Bounds on the charge gap of resorcinol in the Pariser–Parr–Pople model

The molecule is C₆H₆O₂, with the SMILES Oc1cccc(O)c1. Its eight heavy atoms, numbered in that order, have one π orbital each, and the eight bonds are 1–2–…–7, 2–8 and 6–8. The Hamiltonian is H = −t Σ hᵢⱼ + Σ εᵢnᵢ + U Σ nᵢ↑nᵢ↓ + Σ Vᵢⱼ(nᵢ − zᵢ)(nⱼ − zⱼ), where hᵢⱼ = Σσ (c†ᵢσ cⱼσ + h.c.) hops along a bond. Here t = 2.4 eV and U = 11.13 eV. The site energy εᵢ is −12 eV on oxygens 1 and 7, and 0 elsewhere. The core charge zᵢ is 2 on atoms 1 and 7, and 1 elsewhere. The geometry is idealized as flat, with bonds of 1.4 Å, regular rings and radial bonds from the rings. The last sum has each pair of atoms once. At r Å apart, Vᵢⱼ is the Mataga–Nishimoto form U/(1 + Ur/14.4) rounded to 0.01 eV, which at the shortest distances gives 5.35 eV at 1.40 Å, 3.87 eV at 2.425 Å and 3.52 eV at 2.80 Å.

E(N) is the lowest energy of this finite lattice model with N π electrons and any spin. We bound Δ = E(11) + E(9) − 2E(10), the model's ionization energy less its electron affinity.

Bounds are rounded outwards (lower ones down, upper ones up). Differences and percentages come from the printed numbers.

The Hückel levels are −12.5188, −12.4793, −4.5664, −2.2980, −2.1260, 2.4648, 2.6053 and 4.9185 eV, so 10 free electrons close a shell below a gap of 4.5908 eV. Atom by atom, the frontier orbitals are (0.11, −0.46, −0.52, 0, 0.52, 0.46, −0.11, 0) at −2.1260 eV and (0.05, −0.28, −0.31, 0.59, −0.31, −0.28, 0.05, 0.55) at 2.4648 eV. The interaction alone is least for occupations such as 12111111, 12111211 and 12121211, with 9, 10 and 11 electrons.

energy | N = 9 | N = 10 | N = 11 | second difference
free electrons | −65.8510 | −67.9770 | −65.5122 | 4.5908
least interaction energy | 5.24 | 12.01 | 25.12 | 6.34
best determinant found (upper bounds) | −39.744 | −37.456 | −26.930 | 8.238
Lanczos vector (upper bounds) | −40.878 | −38.905 | −28.036 | 8.896

The Lanczos vectors have spins 1/2, 0 and 1/2. To prove Δ > 0, lower bounds on E(9) and E(11) must add up to more than 2×(−38.905) = −77.810 eV. For each N we minimize ⟨H⟩ over moments for which ⟨A†B⟩ is a positive semidefinite matrix and ⟨A†(Σnᵢ − N)⟩ = 0, averaging over the symmetry (1↔7, 2↔6, 3↔5), and verify the dual solution in interval arithmetic. For N = 9 and 11 every multiplet has a member with total Sᶻ = ½, so that is fixed too. Rung 0 draws A and B from 1, cᵢσ, nᵢ, nᵢ↑nᵢ↓, cᵢ↑cᵢ↓ and the spins Sᵢ, and each later rung adds a family, all together with adjoints, spin-rotated images and i ↔ j.

rung | added | most moments | seconds | E(9) ≥ | E(10) ≥ | E(11) ≥ | Δ ≥ | Δ ≤
0 | – | 214 | 0.5 | −47.650 | −46.094 | −33.142 | −2.982 | 23.274
1 | nᵢ↓cᵢ↑ on the 8 atoms | 304 | 0.6 | −43.270 | −40.794 | −30.438 | 4.102 | 12.674
2 | c†c and cc on all 28 pairs (the D, Q and G conditions) | 1804 | 47 | −41.174 | −39.131 | −28.358 | 8.278 | 9.348
3 | Sᶻᵢcⱼ↑ + S⁻ᵢcⱼ↓ on the 8 bonds | 2008 | 46 | −41.161 | −39.125 | −28.353 | 8.296 | 9.336
4 | nᵢcⱼ↑ on the 8 bonds | 2386 | 58 | −41.141 | −39.113 | −28.330 | 8.339 | 9.312
5 | c†ⱼ↓cᵢ↑cᵢ↓ on the 8 bonds | 2898 | 74 | −41.106 | −39.079 | −28.275 | 8.429 | 9.244
6 | Sᶻᵢcₖ↑ + S⁻ᵢcₖ↓ on the 10 pairs i, k two bonds apart | 3792 | 148 | −41.070 | −39.036 | −28.240 | 8.500 | 9.158

Rung 1 is the first to prove Δ > 0. By the last, 10 electrons are favoured over both 9 and 11 for every chemical potential between −38.905 + 41.070 = 2.165 and −28.240 + 38.905 = 10.665 eV. From rung 2 on, the interaction provably widens the free gap of 4.5908 eV. Rung 2 shows that the determinants' 8.238 eV is too low. The last brackets on the three energies are 0.192, 0.131 and 0.204 eV wide, which makes that on Δ 0.658 eV wide, or 7.4% of the trial states' |Δ|.

Rung 5 gives these bounds when it is told less about the sector.

rung 5 with | E(9) ≥ | E(10) ≥ | E(11) ≥ | Δ ≥ | Δ ≤
no condition on Sᶻ | −41.218 | −39.079 | −28.388 | 8.204 | 9.244
only ⟨Σnᵢ⟩ = N | −41.221 | −39.080 | −28.391 | 8.198 | 9.246

These are some of the last rung's uncertified moments, with the symmetry-averaged trial states' in brackets.

moment | N = 9 | N = 10 | N = 11
⟨n₁⟩ | 1.764 (1.768) | 1.918 (1.919) | 1.950 (1.948)
⟨n₂⟩ | 0.864 (0.848) | 0.995 (0.993) | 1.128 (1.093)
⟨n₃⟩ | 0.891 (0.880) | 1.050 (1.051) | 1.189 (1.164)
⟨n₄⟩ | 0.943 (0.957) | 1.004 (1.004) | 1.216 (1.279)
⟨n₈⟩ | 1.019 (1.053) | 1.069 (1.070) | 1.249 (1.312)
Σ⟨nᵢ↑nᵢ↓⟩ | 2.287 (2.342) | 2.906 (2.938) | 3.521 (3.575)